Sharing the kinetic energy among the terms of the potential −0.5/√r + r³ in two dimensions

In the continuum in two dimensions, H = −∇² + V(r) (ħ = 1, mass ½), with V(r) = −0.5/√r + r³. Bound the lowest level E for |m| = 1, |m| = 2 and |m| = 4 by splitting H into two one-term problems. Errors, in brackets, are relative to the kinetic energy.

Bounds are rounded outwards (lower ones down, upper ones up), and the scaled levels ε are rounded down. Errors come from the printed numbers.

Give each term a share x of T = −∇². The lowest level of a sum is at least the sum of the lowest levels, which by scaling are 0.5^(4/3) ε/x^(1/3) for −0.5/√r and x^(3/5) ε for r³. Each ε is the level for coefficients of unit size. It depends on λ, where the centrifugal term is (λ² − ¼)/r². Validated node counts bound ε from below. The best shares make ⟨T⟩ equal in the pieces' own ground states. Next, λ²/r² can have its own shares y, so that a piece's kinetic part is proportional to x(−d²/dr² − 1/(4r²)) + yλ²/r², and its own λ is λ√(y/x). The best y make the pieces agree on ⟨1/r²⟩ too. Moments are uncertified, as is a piece's slack, which is its energy in the true state minus its lowest level. Errors are measured from the middle of the true level's interval.

For |m| = 1, λ = 1, and the true level has 4.288923 < E < 4.288924, ⟨T⟩ ≈ 2.93 and ⟨1/r²⟩ ≈ 1.41. With ε = −0.34284 and 4.78991, equal shares give −0.171 + 3.160, or E ≥ 2.98 (45%), and ⟨T⟩ ≈ 0.114 and 3.79. Shares 0.0439 and 0.9561 give −0.3857 + 4.6626, or E ≥ 4.276 (0.44%), with ⟨T⟩ ≈ 2.93 and 2.93, and ⟨1/r²⟩ ≈ 1.80 and 1.40. With both kinds of share:
term | x | y | own λ | ε | level | ⟨1/r²⟩ | share of slack
−0.5/√r | 0.022 | 0.0658 | 1.7294 | −0.267637 | −0.37905 | 1.41 | 97%
r³ | 0.978 | 0.9342 | 0.97735 | 4.72781 | 4.66513 | 1.41 | 3%
This sums to E ≥ 4.2860 (0.10%), so y removes 77% of the error. The radial function r exp(−½(r/b)²) has ⟨H⟩ ≈ 2/b² − 0.459531/√b + 3.32335b³. At b = 0.826 that is 2.93137 − 0.50562 + 1.87291, so E ≤ 4.2987 (0.33%). The radial function r exp(−½(r/b)^2.2) has ⟨H⟩ ≈ 2.3805/b² − 0.4766045/√b + 2.542342b³. At b = 0.902 that is 2.925871 − 0.501828 + 1.865751, so E ≤ 4.28980 (0.030%).

For |m| = 2, λ = 2, and the true level has 7.201649 < E < 7.201650, ⟨T⟩ ≈ 4.63 and ⟨1/r²⟩ ≈ 0.750. With ε = −0.248875 and 7.64711, equal shares give −0.124 + 5.045, or E ≥ 4.92 (49%), and ⟨T⟩ ≈ 0.0830 and 6.05. Shares 0.0245 and 0.9755 give −0.34006 + 7.53414, or E ≥ 7.1940 (0.17%), with ⟨T⟩ ≈ 4.63 and 4.63, and ⟨1/r²⟩ ≈ 0.883 and 0.747. With both kinds of share:
term | x | y | own λ | ε | level | ⟨1/r²⟩
−0.5/√r | 0.01 | 0.0318 | 3.5665 | −0.18205 | −0.3353390 | 0.749
r³ | 0.99 | 0.9682 | 1.9779 | 7.58164 | 7.5360588 | 0.750
This sums to E ≥ 7.20071 (0.020%), so y removes 88% of the error. The radial function r² exp(−½(r/b)^2.2) has ⟨H⟩ ≈ 3.676833/b² − 0.4209754/√b + 4.264813b³. At b = 0.891 that is 4.631466 − 0.445983 + 3.016707, so E ≤ 7.20219 (0.012%).

For |m| = 4, λ = 4, and the true level has 13.497302 < E < 13.497303, ⟨T⟩ ≈ 8.37 and ⟨1/r²⟩ ≈ 0.410. With ε = −0.170467 and 13.8888, equal shares give −0.085 + 9.163, or E ≥ 9.07 (53%), and ⟨T⟩ ≈ 0.0568 and 11.0. Shares 0.0118 and 0.9882 give −0.29715 + 13.79023, or E ≥ 13.4930 (0.051%), with ⟨T⟩ ≈ 8.39 and 8.37, and ⟨1/r²⟩ ≈ 0.455 and 0.410. With both kinds of share:
term | x | y | own λ | ε | level | ⟨1/r²⟩
−0.5/√r | 0.0043 | 0.0137 | 7.1398 | −0.120611 | −0.294346 | 0.412
r³ | 0.9957 | 0.9863 | 3.9811 | 13.827 | 13.791296 | 0.410
This sums to E ≥ 13.49695 (0.0042%), so y removes 92% of the error. The radial function r⁴ exp(−½(r/b)^2.2) has ⟨H⟩ ≈ 6.377924/b² − 0.366088/√b + 8.29805b³. At b = 0.873 that is 8.368562 − 0.391813 + 5.521013, so E ≤ 13.49777 (0.0056%).